An electron in a disc with a magnetic field and a Robin wall: Temple and Lehmann bounds

In effective atomic units, H = ½(−i∇ + A)² acts in the 2D continuum region r < 0.5, with ∂ψ/∂r = ½ψ at r = 0.5. The vector potential A_φ = 8r describes a uniform field B = 16. States go as e^(imφ). Enclose E, the lowest level with m = 0. Levels are counted within that sector.

Bounds, including intermediate ones, are rounded outwards (lower ones down, upper ones up). Gaps and percentages come from the printed numbers.

If E < ρ ≤ E₂, the second level, then (H − E)(H − ρ) ≥ 0. That gives Temple's E ≥ ⟨H⟩ − variance/(ρ − ⟨H⟩) whenever ⟨H⟩ < ρ. Here ½(m/r + A_φ)² = 32r². Since 32r² ≥ 0, and the second level without it is at least 28.36, E₂ ≥ 28.36. Rounding down, take ρ = 28.

Put r = ½x and write the radial function as f(x). On 0 < x < 1,
  Hf = [−2x f″ − 2f′ + 8x³ f]/x.
The measure is x dx, and f needs f′(1) = (1/4)f(1). The first three basis functions are
  f₁ = 7 + x²,  Hf₁ = −8 + 56x² + 8x⁴
  f₂ = 15x² − 7x⁴,  Hf₂ = −120 + 224x² + 120x⁴ − 56x⁶
  f₃ = 23x⁴ − 15x⁶,  Hf₃ = −736x² + 1080x⁴ + 184x⁶ − 120x⁸
i, j | ⟨fᵢ, fⱼ⟩ | ⟨fᵢ, Hfⱼ⟩ | ⟨Hfᵢ, Hfⱼ⟩
1, 1 | 169/6 | 263/3 | 6416/15
1, 2 | 473/24 | 1196/15 | 14816/15
2, 2 | 323/20 | 431/3 | 56368/15
1, 3 | 181/12 | 1046/15 | 135152/105
2, 3 | 531/40 | 455/3 | 556636/105
3, 3 | 803/70 | 8101/42 | 163528/15

Alone, f₁ has ⟨H⟩ = 526/169 ≈ 3.112 and variance 5.499. Subtracting 5.499/24.89 ≈ 0.221 gives E ≥ 2.891.
The 2×2 secular equation 19535ε² − 681680ε + 1833024 = 0 has roots 2.9361 and 31.960 (rounded up), so E ≤ 2.9361. Lehmann's vector, which maximizes the Temple bound, is near
  f = 9f₁ − 2f₂ = 63 − 21x² + 14x⁴,
  Hf = 168 + 56x² − 168x⁴ + 112x⁶,
with ⟨H⟩ = 1471/501 ≈ 2.9361277 and variance 0.006471. Subtracting 0.006471/25.06 ≈ 0.0002582 gives E ≥ 2.935869.
The 3×3 secular equation ε³ − 146.045ε² + 3901.52ε − 10221.1 ≈ 0 has roots 2.9360, 31.074 and 112.04 (rounded up), so E ≤ 2.9360. Lehmann's vector is near
  f = 207f₁ − 48f₂ + f₃ = 1449 − 513x² + 359x⁴ − 15x⁶,
  Hf = 4104 + 104x² − 3024x⁴ + 2872x⁶ − 120x⁸,
with ⟨H⟩ ≈ 2.93596985 and variance 0.001696. Subtracting 0.001696/25.06 ≈ 0.00006768 gives E ≥ 2.9359021.

More polynomials close the gap, which is given relative to Δ = E₂ − E ≈ 28.1:
functions | Ritz upper | Temple with Ritz's vector | Lehmann lower | gap/Δ | seconds
1 | 3.12 | 2.89 | 2.89 | 0.0082 | 0.002
2 | 2.93601 | 2.93581 | 2.93587 | 5.0e-6 | 0.002
3 | 2.935964 | 2.935892 | 2.935908 | 2.0e-6 | 0.004
4 | 2.935958155 | 2.935958124 | 2.935958132 | 8.2e-10 | 0.004

The lower bound that each floor gives, with three functions (the last is min Hψ/ψ for a polynomial with one node):
floor | ρ | Lehmann
potential's minimum | 28.36 | 2.9359096
local energy | 31 | 2.9359432
At ρ = 28, raising the lower bound from 2.935908 to 2.935958132 closes 90% of the 3-function gap.

Local-energy bounds on the lowest level at five values of m:
m | lower | upper
1 | 18.230 | 18.231
0 | 2.935 | 2.936
−1 | 2.230 | 2.231
−2 | 6.263 | 6.264
−3 | 14.932 | 14.933
So E lies above the lowest level of m = −1, and below every level of m = 1, −2 and −3.